Nine quantum particles joined as a tree with five leaves: bounds from springs

Nine distinguishable particles of mass 1 move in the three-dimensional continuum at zero total momentum. They are bonded along 12, 13, 25, 28, 29, 34, 56, 57, and H = Σpᵢ²/2mᵢ + Σ_bonds v(r), with ħ = 1. Bound the ground-state energy E for v = ln r and v = r⁴.

Bounds are rounded outwards (lower ones down, upper ones up), and the constants in their formulas in the safe direction. Percentages come from the printed numbers.

If the kinetic energy is at least Σap², with each p conjugate to its bond, then E is at least the sum of the lowest levels e(a) of ap² + v. The naive split divides each particle's 1/2m equally among its bonds. Any springs kr²/2 on the bonds give a split that wastes nothing: if their ground state has ⟨r²⟩ = (3/2)D on a bond, then a = kD²/2 and p = Σₗ⟨rₗ·r⟩pₗ/⟨r²⟩ (optimized Hall–Post). In the tables D, a and e are rounded down in turn, and sums count each bond of a row. For k = 1 the normal modes' z = ω² solve (z − 1)²(z − 3)(z⁵ − 11z⁴ + 39z³ − 51z² + 23z − 3) = 0, and are 0.223, 0.492, 1, 1, 1.47, 3, 3.48, 5.33, so Σω = ΣD ≈ 10.29.
bonds | naive a | D | a
12 | 1/4 + 1/8 = 3/8 | 1.21577 | 0.73904
13 | 1/4 + 1/4 = 1/2 | 1.28673 | 0.82783
25 | 1/8 + 1/6 = 7/24 | 1.17918 | 0.69523
28, 29 | 1/8 + 1/2 = 5/8 | 1.30231 | 0.84800
34 | 1/4 + 1/2 = 3/4 | 1.35720 | 0.92099
56, 57 | 1/6 + 1/2 = 2/3 | 1.32523 | 0.87811

For v = ln r, scaling gives e(a) ≥ 1.04433 + (ln a)/2. The best springs obey k ∝ 1/D, solved by iteration (0.08 s) and rounded.
bond | naive e | e at k = 1 | tuned k | D | a | e
12 | 0.5539 | 0.89312 | 0.96 | 1.24878 | 0.74853 | 0.89950
13 | 0.6977 | 0.94985 | 0.87 | 1.37845 | 0.82655 | 0.94908
25 | 0.4282 | 0.86257 | 1 | 1.19560 | 0.71472 | 0.87639
28 (×2) | 0.8093 | 0.96189 | 0.85 | 1.40728 | 0.84168 | 0.95815
34 | 0.9004 | 1.00317 | 0.78 | 1.53211 | 0.91547 | 1.00017
56 (×2) | 0.8415 | 0.97933 | 0.82 | 1.45767 | 0.87116 | 0.97536
Summing over bonds gives E ≥ 5.8818 (naive), 7.59115 (k = 1) and 7.59216 (tuned k). Parabolas α + 0.31 kr²/2 that touch v lie above it, so envelope theory gives Σα + (3/2)Σω ≤ 1.2600 + 14.3576 × √0.31, and E ≤ 9.2540. A Gaussian with variances sD has ⟨H⟩ ≤ 3.5894/s + 4 ln s + 4.2113, so E ≤ 7.7781 at s = 0.897. Write it as exp(−ρ²/4s). Any function of this hyperradius ρ sees at most −0.59824∇² + 8 ln ρ − 8.3319 in 24 dimensions, the operator that reproduces those terms, so E ≤ 7.7503. On a tree, a product of two-body ground states has no cross terms, so E ≤ 8 e(1) ≤ 8.3548, as e(1) ≤ 1.04434.
Thus 7.59216 ≤ E ≤ 7.7503. Relative to ⟨T⟩ = 4, the three splits fall short by 47%, 4.0% and 4.0%, and the envelope misses by 38%. Tuning the springs closes under 1% of the gap left at k = 1.

For v = r⁴, scaling gives e(a) ≥ 3.79967 a^(2/3). The best springs obey k ∝ D, solved by iteration (0.08 s) and rounded.
bond | naive e | e at k = 1 | tuned k | D | a | e
12 | 1.975 | 3.1059 | 0.93 | 1.25810 | 0.73600 | 3.0974
13 | 2.393 | 3.3499 | 0.96 | 1.31341 | 0.82802 | 3.3504
25 | 1.671 | 2.9819 | 0.91 | 1.22930 | 0.68758 | 2.9600
28 (×2) | 2.777 | 3.4041 | 0.97 | 1.32409 | 0.85030 | 3.4103
34 | 3.136 | 3.5967 | 1 | 1.35866 | 0.92297 | 3.6019
56 (×2) | 2.899 | 3.4842 | 0.98 | 1.34055 | 0.88056 | 3.4907
Summing over bonds gives E ≥ 20.527 (naive), 26.8110 (k = 1) and 26.8117 (tuned k). Parabolas α + 4.06 kr²/2 that touch v lie below it, so envelope theory gives Σα + (3/2)Σω ≥ −7.642 + 15.156 × √4.06, and E ≥ 22.896. A Gaussian with variances sD has ⟨H⟩ ≤ 3.7892/s + 206.49 s², so E ≤ 27.150 at s = 0.209. Functions of its hyperradius see at most −0.63154∇² + 0.33092 ρ⁴ in 24 dimensions, so E ≤ 27.081. On a tree, a product of two-body ground states has no cross terms, so E ≤ 8 e(1) ≤ 30.398, as e(1) ≤ 3.79968.
Thus 26.8117 ≤ E ≤ 27.081. Relative to the best upper bound, the three splits fall short by 24%, 1.0% and 0.99%, and the envelope misses by 15%. Tuning the springs closes under 1% of the gap left at k = 1.